A sum of squares for a compass model in a field on two triangles that share a side

Each site has a spin ½ with Pauli matrices X, Y, Z, and a string is a product of these. Enclose the lowest eigenvalue E₀ of
  H = Y₁Y₂ + Z₁Z₃ + X₂X₃ + Z₂Z₄ + Y₃Y₄ − 2Z₁ − Z₂ − Z₃ − 2Z₄

Bounds are rounded outwards (lower ones down, upper ones up). Unless stated otherwise, percentages come from the rounded numbers as printed.

Giving each term its own lowest eigenvalue, E₀ ≥ −11. The aim is to write the energy as a constant plus squares A†A, whose means cannot be negative. H is unchanged by the site permutation (1 4)(2 3). Average the ground state over the group that this generates, and write ≃ between operators that then have equal means. Then H ≃ 2Y₁Y₂ + 2Z₁Z₃ + X₂X₃ − 4Z₁ − 2Z₂. In A†A, two strings with real coefficients leave a cross term only if they commute, and a relative factor i reverses that. Take
  A₁ = 9 + 4Y₁Y₂ + 2Z₁Z₃ − 8Z₁ − 2Z₃ − iY₁Z₂X₃ + iX₁Y₂Z₃
    A₁†A₁ = 171 + 68Y₁Y₂ + 76Z₁Z₃ − 152Z₁ − 68Z₃ + 8X₂X₃ + 16X₁Z₂X₃ − 4Y₁Z₂Y₃ ≃ 171 + 68Y₁Y₂ + 76Z₁Z₃ − 152Z₁ − 68Z₂ + 8X₂X₃ + 16X₁Z₂X₃ − 4Y₁Z₂Y₃
  A₂ = 5 + 7X₂X₃ + 3iY₂X₃ + 2iY₃X₄ + 3iY₁Z₂X₃ − 2iY₂X₃Z₄
    A₂†A₂ = 100 + 70X₂X₃ − 42Z₂ − 28X₂Z₃X₄ + 42Y₁Y₂ + 28Z₂Z₄ − 12Z₄ + 8Y₂Z₃Y₄ ≃ 100 + 70X₂X₃ − 42Z₂ − 28X₁Z₂X₃ + 42Y₁Y₂ + 28Z₁Z₃ − 12Z₁ + 8Y₁Z₂Y₃
Let W = 2A₁†A₁ + A₂†A₂, and compare it with the energy term by term:
operator | coefficient in W | in 90H
Y₁Y₂ | 2·68 + 42 = 178 | 180
Z₁Z₃ | 2·76 + 28 = 180 | 180
X₂X₃ | 2·8 + 70 = 86 | 90
Z₁ | 2·(−152) − 12 = −316 | −360
Z₂ | 2·(−68) − 42 = −178 | −180
X₁Z₂X₃ | 2·16 − 28 = 4 | 0
Y₁Z₂Y₃ | 2·(−4) + 8 = 0 | 0
1 | 2·171 + 100 = 442 | 0
So 90H ≃ W − 442 + 2Y₁Y₂ + 4X₂X₃ − 44Z₁ − 2Z₂ − 4X₁Z₂X₃. As ⟨W⟩ ≥ 0 and no string's mean exceeds 1 in size, E₀ ≥ (−442 − 2 − 4 − 44 − 2 − 4)/90 = −83/15 ≥ −5.5334.

For an upper bound, take these blocks side by side (unnormalized, with Z = 1 on ↑):
  6|↑↑⟩ + 6|↑↓⟩ − |↓↑⟩ + |↓↓⟩ on sites 1 and 2, with ⟨Z₁⟩ = ⟨X₂⟩ = 35/37, ⟨Z₂⟩ = 0, ⟨Y₁Y₂⟩ = −12/37
  6|↑↑⟩ + |↑↓⟩ − 6|↓↑⟩ + |↓↓⟩ on sites 3 and 4, with ⟨X₃⟩ = −35/37, ⟨Z₃⟩ = 0, ⟨Z₄⟩ = 35/37, ⟨Y₃Y₄⟩ = −12/37
A term's mean is the product of its parts' means in the blocks. This gives ⟨H⟩ = −12/37 + (35/37)·(−35/37) − 12/37 − 2·(35/37) − 2·(35/37) = −7293/1369 ≤ −5.3272.

Hence −5.5334 ≤ E₀ ≤ −5.3272, a gap of 3.9% of the trial energy's depth below the spectrum's mean (at 0). Numerically (uncertified) E₀ ≈ −5.3973, so the lower bound has 66% of the slack. Of the unrounded lower bound's slack in the ground state, in shares rounded to add up, the squares in turn hold 3%, 11%, and the leftover terms 86%.